Quantum Max Cut on a graph with 7 vertices and 13 edges

On 7 qubits, hᵢⱼ = (1 − SWAPᵢⱼ)/2 projects on a singlet. Bound the top eigenvalue λ of Σ hᵢⱼ over the 13 edges 1–2, 1–5, 1–6, 2–3, 2–5, 2–7, 3–4, 3–7, 4–5, 4–6, 5–6, 5–7, 6–7.

Bounds are rounded outwards (lower ones down, upper ones up). Percentages come from the printed bounds, and the share of λ that the matching achieves is rounded down.

Any state's score bounds λ from below. A maximum cut, {1,2,4,7} | {3,5,6}, misses 1–2, 2–7, 5–6, and scores 10/2 as a product state. Singlets on the matching 1–6, 2–7, 3–4 leave 1/4 on the other edges, and score 3 + 10/4 = 5.5.

From above, a star of d edges has Σh ≤ (d+1)/2, so the positive parts of 2⟨h⟩ − 1 form a fractional matching. Its dual, yᵢ + yⱼ ≥ 1 with y = 1/2 on every vertex, gives λ ≤ (13 + 3.5)/2 = 8.25.

Squares of Hermitian operators are nonnegative, and expand by h² = h and {hᵢⱼ, hᵢₖ} = (hᵢⱼ + hᵢₖ − hⱼₖ)/2.
  (8 − 5(h₁₂ + h₁₆) − 2h₁₅)² = 64 − 37.5(h₁₂ + h₁₆) − 18h₁₅ − 5(h₂₅ + h₅₆) − 12.5h₂₆, weight 2
  (2 − (h₁₂ + h₂₃ + h₂₅ + h₂₇))² = 4 − 1.5(h₁₂ + h₂₃ + h₂₅ + h₂₇) − 0.5(h₁₃ + h₁₅ + h₁₇ + h₃₅ + h₃₇ + h₅₇), weight 33
  (5 − 3(h₂₃ + h₃₄) − 2h₃₇)² = 25 − 13.5(h₂₃ + h₃₄) − 10h₃₇ − 4.5h₂₄ − 3(h₂₇ + h₄₇), weight 7
  (7 − 4(h₃₄ + h₄₅) − 2h₄₆)² = 49 − 28(h₃₄ + h₄₅) − 16h₄₆ − 8h₃₅ − 4(h₃₆ + h₅₆), weight 5
  (5 − (h₁₅ + h₅₆) − 2(h₂₅ + h₄₅) − 3h₅₇)² = 25 − 5(h₁₅ + h₅₆) − 9(h₂₅ + h₄₅) − 12h₅₇ − (h₁₂ + h₁₄ + h₂₆ + h₄₆) − 0.5h₁₆ − 1.5(h₁₇ + h₆₇) − 2h₂₄ − 3(h₂₇ + h₄₇), weight 5
  (2 − (h₁₆ + h₄₆ + h₅₆ + h₆₇))² = 4 − 1.5(h₁₆ + h₄₆ + h₅₆ + h₆₇) − 0.5(h₁₄ + h₁₅ + h₁₇ + h₄₅ + h₄₇ + h₅₇), weight 105
  (5 − 2(h₂₇ + h₃₇ + h₆₇) − 3h₅₇)² = 25 − 9(h₂₇ + h₃₇ + h₆₇) − 12h₅₇ − 2(h₂₃ + h₂₆ + h₃₆) − 3(h₂₅ + h₃₅ + h₅₆), weight 8
  (3 − 2(h₁₂ + h₁₅ + h₂₅))² = 9 − 6(h₁₂ + h₁₅ + h₂₅), weight 18
  (3 − 2(h₂₃ + h₂₇ + h₃₇))² = 9 − 6(h₂₃ + h₂₇ + h₃₇), weight 13
The weighted sum is ≥ 0, with constant 2×64 + 33×4 + 7×25 + 5×49 + 5×25 + 105×4 + 8×25 + 18×9 + 13×9 = 1704. Dropping non-edges, each coefficient of −h should reach 237:
  1–2: 2×37.5 + 33×1.5 + 5×1 + 18×6 = 237.5
  1–5: 2×18 + 33×0.5 + 5×5 + 105×0.5 + 18×6 = 238
  1–6: 2×37.5 + 5×0.5 + 105×1.5 = 235, short by 2
  2–3: 33×1.5 + 7×13.5 + 8×2 + 13×6 = 238
  2–5: 2×5 + 33×1.5 + 5×9 + 8×3 + 18×6 = 236.5, short by 0.5
  2–7: 33×1.5 + 7×3 + 5×3 + 8×9 + 13×6 = 235.5, short by 1.5
  3–4: 7×13.5 + 5×28 = 234.5, short by 2.5
  3–7: 33×0.5 + 7×10 + 8×9 + 13×6 = 236.5, short by 0.5
  4–5: 5×28 + 5×9 + 105×0.5 = 237.5
  4–6: 5×16 + 5×1 + 105×1.5 = 242.5
  5–6: 2×5 + 5×4 + 5×5 + 105×1.5 + 8×3 = 236.5, short by 0.5
  5–7: 33×0.5 + 5×12 + 105×0.5 + 8×12 = 225, short by 12
  6–7: 5×1.5 + 105×1.5 + 8×9 = 237
Since h ≤ 1, λ ≤ (1704 + 19.5)/237 < 7.2722.

Diagonalization certifies 6.59329 ≤ λ ≤ 6.59330. Measured from the lower end, the stars are 25% off and these squares 10%. At level k of a hierarchy, a semidefinite program finds the best sum of squares of degree-k polynomials in Paulis or swaps:
  Pauli level 1 (21 moments): λ ≤ 9.1040, 38% off
  swap level 1 (126 moments): λ ≤ 6.8139, 3.3% off
  Pauli level 2 (126 moments): λ ≤ 6.7647, 2.6% off
  swap level 2 (231 moments, 1 s): λ ≤ 6.59330, <0.001% off

Uncertified ⟨h⟩ at swap level 1 (in brackets, the top eigenstate): 0.58 (0.21) on 1–2, 0.37 (0.44) on 1–5, 0.73 (0.75) on 1–6, 0.50 (0.70) on 2–3, 0.48 (0.72) on 2–5, 0.34 (0.13) on 2–7, 0.73 (0.65) on 3–4, 0.55 (0.55) on 3–7, 0.69 (0.61) on 4–5, 0.46 (0.51) on 4–6, 0.17 (0.17) on 5–6, 0.56 (0.53) on 5–7, 0.66 (0.63) on 6–7. The relaxation puts 7.763 on the 21 pairs within {1…7}, where a total spin ≥ 1/2 allows (7 − 1)(7 + 3)/8 = 7.5. That constraint alone gives 6.6337, closing 82% of the gap.

Total spin 7/2 scores 0. For each lower total spin S, the top eigenvalue, and its bound from swap level 1 with ⟨hS²⟩ = S(S+1)⟨h⟩ imposed:
  S = 5/2, irrep [6,1], dimension 7 − 1 = 6: 3.175; bound 3.176
  S = 3/2, irrep [5,2], dimension 21 − 7 = 14: 5.295; bound 5.337
  S = 1/2, irrep [4,3], dimension 35 − 21 = 14: 6.593; bound 6.628
Only S = 1/2 has a bound reaching λ.

By the printed squares alone, the matching achieves 5.5/7.2722 ≥ 75.6% of λ.